¹²⁴Sn in the d5/2–g7/2–s1/2–d3/2–h11/2 shell model with a contact force

¹²⁴Sn is modelled as 24 neutrons outside an inert ¹⁰⁰Sn core, in the finite basis of the orbits 1d5/2, 0g7/2, 2s1/2, 1d3/2 and 0h11/2 at ε = 0, 0.2, 2.4, 2.6 and 3 MeV. They interact only through the contact force −C b³ δ(r₁ − r₂), for oscillator orbitals of length b, with C = 50 MeV. Bound the ground-state energy E, the lowest of 646,430 levels.

Bounds are rounded outwards (lower ones down, upper ones up). Gaps come from the printed numbers, and each set of other percentages is rounded to sum to 100%, counting any unlisted rest.

Some diagonal elements of the interaction V, in MeV:
s1/2–s1/2, J = 0: −1.60
s1/2–d3/2, J = 1, 2: 0, −0.30
s1/2–h11/2, J = 5, 6: −0.24, 0
d3/2–d3/2, J = 0, 2: −1.17, −0.23
d3/2–h11/2, J = 4…7: 0, −0.10, 0, −0.32
h11/2–h11/2, J = 0, 2, 4, 6, 8, 10: −2.37, −0.58, −0.31, −0.19, −0.13, −0.07
Between J = 0 pairs in d5/2, g7/2, s1/2, d3/2, h11/2, V ≈ [−1.75, −0.91, −0.65, −1.43, −1.05; −0.91, −1.91, −0.46, −0.74, −2.02; −0.65, −0.46, −1.60, −0.53, −0.53; −1.43, −0.74, −0.53, −1.17, −0.86; −1.05, −2.02, −0.53, −0.86, −2.37].

Average over all determinants of (d5/2)⁶ (g7/2)⁸ (s1/2)² (d3/2)⁴ (h11/2)⁴. Pair counts times means of the unrounded V are 15·(−0.3497) for d5/2–d5/2, 48·(−0.1309) for d5/2–g7/2, 12·(−0.1875) for d5/2–s1/2, 24·(−0.2914) for d5/2–d3/2, 24·(−0.1238) for d5/2–h11/2, 28·(−0.2734) for g7/2–g7/2, 16·(−0.1150) for g7/2–s1/2, 32·(−0.1309) for g7/2–d3/2, 32·(−0.2066) for g7/2–h11/2, 1·(−1.5999) for s1/2–s1/2, 8·(−0.1875) for s1/2–d3/2, 8·(−0.1081) for s1/2–h11/2, 6·(−0.3885) for d3/2–d3/2, 16·(−0.1238) for d3/2–h11/2 and 6·(−0.2152) for h11/2–h11/2. With Σε = 28.8, this centroid gives E ≤ −24.80.

H is the sum over 276 pairs of V + (ε₁ + ε₂)/23, whose lowest eigenvalues are at least −5.584 (J = 0⁺), −1.852 (J = 2⁺), −1.672 (J = 0⁺) and −1.018 (J = 4⁺). So E ≥ 276·(−5.584) ≥ −1541.19.

Minimizing ⟨H⟩ over two-body density matrices that obey necessary conditions gives a lower bound. Coupled to good angular momentum, the matrix has 160 entries. D, Q and G require ⟨O†O⟩ ≥ 0 for O = aa, a†a† and a†a, and T1 and T2 require ⟨O†O + OO†⟩ ≥ 0 for a†a†a† and a†a†a, in blocks labelled by the rank and parity of O. Where a row's optimum clearly violates a block not yet imposed, one is named.
conditions | blocks, largest size | E ≥ | gap | violated eigenvalue | time
D | 17, 9 | −1541.177 | 17944% | G(1⁺): −18 | 50 ms
DQ | 34, 9 | −166.388 | 1585% | G(1⁺): −1.7 | 0.1 s
DG | 37, 14 | −34.207 | 12% | Q(0⁺): −0.59 | 0.2 s
DQG | 54, 14 | −33.436 | 2.8% | T2(7/2⁻): −0.034 | 0.2 s
+T1 | 81, 37 | −33.436 | 2.8% | T2(7/2⁻): −0.034 | 2 s
+T2 | 112, 118 | −33.242 | 0.45% | – | 18 s
From above, Hartree–Fock (0.4 s) gives −25.757 and seniority 0 (49 states, 70 ms) gives −33.204. So −33.242 ≤ E ≤ −33.204 MeV, with the lower bound from the +T2 row, whose own certificate isn't printed. Gaps to that upper bound are shares of 8.404 MeV, the trial state's gain below the centroid, and include that state's own error.

In the trial state, the DQG certificate's squares make up its gap of 0.232 MeV (Q 77%, G 23%). Of its 20 G blocks, these matter most. Listed, from unrounded values, are the lowest eigenvalue at the DQ optimum, the MeV lost if the block is dropped, its squares' value in the trial state, and the main transitions in its leading square.
block | eigenvalue | loss | value | transitions
(1⁺) | −1.67 | 7.8 | 0.001 | 40% h11/2→h11/2, 28% d5/2→d5/2, 7% d3/2→d5/2
(3⁺) | −1.67 | 0.36 | <0.001 | 41% h11/2→h11/2, 19% d5/2→d5/2, 12% s1/2→d5/2
(7⁺) | −1.62 | 0.11 | 0 | 78% h11/2→h11/2, 22% g7/2→g7/2
(2⁻) | −1.49 | 0.063 | 0.01 | 86% h11/2→g7/2, 14% g7/2→h11/2
(5⁺) | −1.62 | 0.062 | <0.001 | 57% h11/2→h11/2, 36% d5/2→d5/2
(3⁻) | −1.49 | 0.031 | 0.01 | 66% h11/2→d5/2, 22% h11/2→g7/2, 8% d5/2→h11/2
(4⁻) | −1.64 | 0.017 | 0.01 | 48% h11/2→g7/2, 25% h11/2→d3/2, 12% d3/2→h11/2
(6⁻) | −1.64 | 0.011 | 0.01 | 84% h11/2→g7/2, 8% g7/2→h11/2, 5% h11/2→d3/2

The orbits' occupations (uncertified), and the number of pairs in the fullest J = 0 state, with I the total spin:
optimum | d5/2 | g7/2 | s1/2 | d3/2 | h11/2 | pairs | ⟨I²⟩
DQ | 4.71 | 6.18 | 1.46 | 2.89 | 8.77 | 28.50 | −960.8
DQG | 5.64 | 7.37 | 1.52 | 3.07 | 6.39 | 3.18 | 0.0
+T1 | 5.64 | 7.37 | 1.52 | 3.07 | 6.39 | 3.18 | 0.0
+T2 | 5.63 | 7.37 | 1.49 | 3.00 | 6.52 | 3.21 | 0.1
Hartree–Fock | 6.00 | 8.00 | 2.00 | 4.00 | 4.00 | 1.00 | 20.0
seniority 0 | 5.63 | 7.35 | 1.47 | 2.98 | 6.57 | 3.23 | 0

With ⟨H⟩ ≤ −33.2 added, the last rung proves that the lowest state has, on average, 5.50 to 5.75 nucleons in d5/2, 7.20 to 7.52 in g7/2, 1.28 to 1.66 in s1/2, 2.75 to 3.23 in d3/2 and 6.17 to 6.87 in h11/2. So d3/2 holds at least 0.77 fewer than the 4 of simple filling.